Weighted Anderson clusters for the spin-(1, 3/2, 1) Heisenberg trimerized chain

Each cell n ∈ ℤ has spins aₙ, bₙ and cₙ of lengths 1, 3/2 and 1 (ħ = 1), and

H = Σₙ [aₙ·bₙ + bₙ·cₙ + 2 cₙ·aₙ₊₁].

Bound the ground-state energy per cell, e, by sharing each coupling among its copies in a finite cluster, equally and then optimally.

Gaps and percentage ranges come from the printed, rounded bounds, and the ranges are rounded outwards (lower ends down, upper ends up).

If the translates of K add up to H, then e is at least K's lowest level. All bounds are verified and rounded outwards. On the consecutive sites b₁, c₁, a₂, b₂ (written b₁…b₂), equal shares give

K = a₂·b₂ + b₁·c₁ + 2 c₁·a₂.

For total spin 0, with b₁ + c₁ of length ½, 3/2 or 5/2, the matrix is [[−17/3, 5√2/3, 0], [5√2/3, −38/15, 3√6/5], [0, 3√6/5, 1/5]]. The lowest sectors of K begin at −7 for total spin 0 (3 multiplets), −6.754 for 1 (7), −6.136 for 2 (8) and −4.626 for 3 (6). So e ≥ −7.

On a₁…b₂, equal shares give

K = (1/2) (a₁·b₁ + a₂·b₂) + b₁·c₁ + 2 c₁·a₂.

The lowest sectors of K begin at −6.376 for total spin 0 (7 multiplets), −6.953 for 1 (18), −6.359 for 2 (21) and −5.376 for 3 (17). So e ≥ −6.953.

The lowest multiplet has ⟨a₁·b₁⟩ = −2.33 and ⟨a₂·b₂⟩ = −1.73. To first order, moving part of a positive coupling to a copy with a higher mean raises the level. Optimizing and rounding gives

K = 0.25 a₁·b₁ + 0.75 a₂·b₂ + b₁·c₁ + 2 c₁·a₂.

The lowest sectors of K begin at −6.549 for total spin 0, −6.85904 for 1, −6.361 for 2 and −5.564 for 3. So e ≥ −6.860. This cluster's −6.857 in the table below uses the shares before rounding.

Matrix-product states of bond dimension χ give e ≤ −6.470 (χ = 2), −6.599 (χ = 4), −6.674 (χ = 8), −6.684 (χ = 16) and −6.686 (χ = 32 to 48). For 7 of the 14 clusters tried, picked by their results, the table has the lower bound with equal shares, that level's total spin, and the bound with optimized shares. A gap is the distance to −6.686 as a fraction of |e| ≈ 6.686.

cluster | spins | states | equal shares | total spin | gap | optimized | gap | time
b₁…b₂ | 4 | 144 | −7 | 0 | 4.7% | −7 | 4.7% | 0.01 s
a₁…b₂ | 5 | 432 | −6.953 | 1 | 4.0% | −6.857 | 2.6% | 0.04 s
b₁…a₃ | 6 | 1296 | −7.025 | 0 | 5.1% | −6.857 | 2.6% | 0.09 s
a₁…a₃ | 7 | 3888 | −7.013 | 1 | 4.9% | −6.798 | 1.7% | 0.1 s
c₁…c₃ | 7 | 3888 | −7.013 | 1 | 4.9% | −6.798 | 1.7% | 0.1 s
b₁…b₃ | 7 | 5184 | −6.766 | 3/2 | 1.2% | −6.754 | 1.0% | 0.05 s
a₁…b₃ | 8 | 15552 | −6.892 | ½ | 3.1% | −6.754 | 1.0% | 0.5 s

So −6.754 ≤ e ≤ −6.686. The lower bound comes from the row b₁…b₃, whose shares are listed below. The cluster a₁…a₃, which cuts c₀·a₁ on the left and a₃·b₃ on the right, leaves an optimized gap of 0.112, which is 1.6 times the 0.068 of b₁…b₃, which cuts a₁·b₁ on the left and b₃·c₃ on the right. On b₁…a₃ optimizing gains 0.168. With the rest kept equal, reweighting bₙ·cₙ alone recovers 99.9% of the unrounded gain; cₙ·aₙ₊₁ alone, over 99.9% (separate gains need not add up).

On b₁…b₃, the rounded shares below, listed from left to right, prove e ≥ −6.754. At the optimum, some state of the lowest level gives all copies of a term one mean. The means are uncertified.

term | copies' means at equal shares | new shares | common mean at the optimum | trial state
aₙ·bₙ | −1.91, −1.99 | 0.65, 0.35 | −1.933 | −1.892
bₙ·cₙ | −1.99, −1.91 | 0.35, 0.65 | −1.933 | −1.892
cₙ·aₙ₊₁ | −1.43, −1.43 | 1, 1 | −1.443 | −1.452

The classical energy is −5, so fluctuations deepen it by 33.7 to 35.1%. Linear spin-wave theory gives −6.5848, above [−6.754, −6.686].

With coupling J on cₙ·aₙ₊₁, the cluster a₁…b₂ has these rounded best shares. The upper bounds use χ ≤ 16.

J | equal-share bound | shares of aₙ·bₙ | e ≥ | e ≤
0.5 | −4.952 | 0.6, 0.4 | −4.944 | −4.837
1 | −5.514 | 0.4, 0.6 | −5.504 | −5.356
3 | −8.586 | 0.1, 0.9 | −8.396 | −8.215
4 | −10.330 | 0.1, 0.9 | −10.038 | −9.864